An SU(N) antiferromagnet on a graph of six sites and eleven bonds

Each site has one of N colours A, B, …, and Pᵢⱼ swaps two sites. Enclose the lowest eigenvalue E₀ of
  (a) H = 2P₁₂ + P₁₃ + 2P₂₄ + 2P₂₅ + 2P₂₆ + 3P₃₄ + 3P₃₅ + 3P₃₆ + 3P₄₅ + 3P₄₆ + 3P₅₆, with N = 4
  (b) H = P₁₂ + 3P₁₃ + P₂₄ + P₂₅ + P₂₆ + P₃₄ + P₃₅ + P₃₆ + 3P₄₅ + 3P₄₆ + P₅₆, with N = 3
  (c) H = P₁₂ + P₁₃ + P₂₄ + P₂₅ + P₂₆ + P₃₄ + P₃₅ + P₃₆ + P₄₅ + P₄₆ + P₅₆, with N = 3

(a) Each swap is ±1, so E₀ ≥ −27. A group of sites is classified by Young diagrams of at most N rows, written by their row lengths. The sum of the swaps of a new site with the group equals the content of the new box, its column minus its row (Jucys and Murphy). Too few colours forbid the lowest contents. The swaps of two new sites with a group add up to their two contents minus their own swap, which must be 1 if their boxes share a row and −1 if they share a column. Split H into the left sides of
  P₁₂ + P₂₄ + P₂₅ + P₂₆ + P₁₃ + P₃₄ + P₃₅ + P₃₆ ≥ −4: adding 2 and 3 to {1, 4, 5, 6} gives at least 1 + 2 − 1 from (1, 1, 1, 1), 0 − 3 − 1 from (2, 1, 1), −2 − 1 − 1 from (2, 2), −2 − 3 + 1 from (3, 1), −1 + 0 − 1 from (4)
  (1/2)(P₃₄ + P₃₅ + P₄₆ + P₅₆) ≥ −2: adding 3 and 6 to {4, 5} gives at least −2 − 3 + 1 from (1, 1), −1 + 0 − 1 from (2)
  (1/2)(P₃₄ + P₃₆ + P₄₅ + P₅₆) ≥ −2: adding 3 and 5 to {4, 6} gives at least −2 − 3 + 1 from (1, 1), −1 + 0 − 1 from (2)
  (1/2)(P₃₅ + P₃₆ + P₄₅ + P₄₆) ≥ −2: adding 3 and 4 to {5, 6} gives at least −2 − 3 + 1 from (1, 1), −1 + 0 − 1 from (2)
  P₂₄ + P₃₄ + P₄₅ + P₄₆ ≥ −3: site 4's box has content at least 1 − N = −3
  P₂₅ + P₃₅ + P₄₅ + P₅₆ ≥ −3: site 5's box has content at least −3
  P₂₆ + P₃₆ + P₄₆ + P₅₆ ≥ −3: site 6's box has content at least −3
  P₁₂ ≥ −1
The shared terms add up: 1 + 1 = 2 for P₁₂, P₂₄, P₂₅, P₂₆; 1 + 1/2 + 1/2 + 1 = 3 for P₃₄, P₃₅, P₃₆; 1/2 + 1/2 + 1 + 1 = 3 for P₄₆, P₅₆, P₄₅. So E₀ ≥ −20.

For an upper bound, take the antisymmetric states of colours AB on sites 1 and 2; ABCD on sites 3, 4, 5 and 6. A swap is −1 within a group, and between groups its mean is the chance that the two colours agree. So ⟨H⟩ = 2·(−1) + 1/4 + 2·(1/4) + 2·(1/4) + 2·(1/4) + 3·(−1) + 3·(−1) + 3·(−1) + 3·(−1) + 3·(−1) + 3·(−1) = −73/4 = −18.25.

Hence −20 ≤ E₀ ≤ −18.25, a gap of 7.0% of the trial energy's depth below the spectrum's mean (at 27/4). Numerically (uncertified) E₀ ≈ −18.9623, so the lower bound has 59% of the slack.

(b) Each swap is ±1, so E₀ ≥ −17. All the swaps within a group add up to the sum of its contents. Split H into the left sides of
  P₂₅ + P₂₆ + P₄₅ + P₄₆ ≥ −2: adding 2 and 4 to {5, 6} gives at least 1 − 2 − 1 from (1, 1), −1 + 0 − 1 from (2)
  P₂₄ + P₄₅ + P₄₆ ≥ −2: site 4's box has content at least −2
  P₃₄ + P₃₅ + P₃₆ + P₄₅ + P₄₆ + P₅₆ ≥ −2: the narrowest diagram has contents 0, −1, −2, 1
  P₁₂ + 3P₁₃ ≥ −4
Here 1 + 1 + 1 = 3 for P₄₅, P₄₆. So E₀ ≥ −10.

For an upper bound, take the antisymmetric states of colours ABC on sites 1, 2 and 3; ABC on sites 4, 5 and 6. So ⟨H⟩ = −1 + 3·(−1) + 1/3 + 1/3 + 1/3 + 1/3 + 1/3 + 1/3 + 3·(−1) + 3·(−1) − 1 = −9.

Hence −10 ≤ E₀ ≤ −9, a gap of 6.8% of the trial energy's depth below the spectrum's mean (at 17/3). Numerically E₀ ≈ −9.0000, so the lower bound has all of the slack.

(c) Each swap is ±1, so E₀ ≥ −11. Split H into the left sides of
  (1/4)(P₁₂ + P₁₃ + P₂₄ + P₃₄) ≥ −1/2: adding 1 and 4 to {2, 3} gives at least 1 − 2 − 1 from (1, 1), −1 + 0 − 1 from (2)
  (1/4)(P₁₂ + P₁₃ + P₂₅ + P₃₅) ≥ −1/2: adding 1 and 5 to {2, 3} gives at least 1 − 2 − 1 from (1, 1), −1 + 0 − 1 from (2)
  (1/4)(P₁₂ + P₁₃ + P₂₆ + P₃₆) ≥ −1/2: adding 1 and 6 to {2, 3} gives at least 1 − 2 − 1 from (1, 1), −1 + 0 − 1 from (2)
  (1/4)(P₁₂ + P₂₄ + P₂₅ + P₂₆ + P₁₃ + P₃₄ + P₃₅ + P₃₆) ≥ −1: adding 2 and 3 to {1, 4, 5, 6} gives at least 0 − 1 + 1 from (2, 1, 1), −2 − 1 − 1 from (2, 2), 0 − 2 − 1 from (3, 1), −1 + 0 − 1 from (4)
  (1/2)(P₂₄ + P₂₅ + P₂₆ + P₄₅ + P₄₆ + P₅₆) ≥ −1: the narrowest diagram has contents 0, −1, −2, 1
  (1/2)(P₃₄ + P₃₅ + P₃₆ + P₄₅ + P₄₆ + P₅₆) ≥ −1: the narrowest diagram has contents 0, −1, −2, 1
Here 1/4 + 1/4 + 1/4 + 1/4 = 1 for P₁₂, P₁₃; 1/4 + 1/4 + 1/2 = 1 for P₂₄, P₃₄, P₂₅, P₃₅, P₂₆, P₃₆; 1/2 + 1/2 = 1 for P₄₅, P₄₆, P₅₆. So E₀ ≥ −9/2 = −4.5.

For an upper bound, take the antisymmetric states of colours ABC on sites 1, 2 and 3; ABC on sites 4, 5 and 6. So ⟨H⟩ = −1 − 1 + 1/3 + 1/3 + 1/3 + 1/3 + 1/3 + 1/3 − 1 − 1 − 1 = −3.

Hence −4.5 ≤ E₀ ≤ −3, a gap of 23% of the trial energy's depth below the spectrum's mean (at 11/3). Numerically E₀ ≈ −4.0000, so the upper bound has 67% of the slack.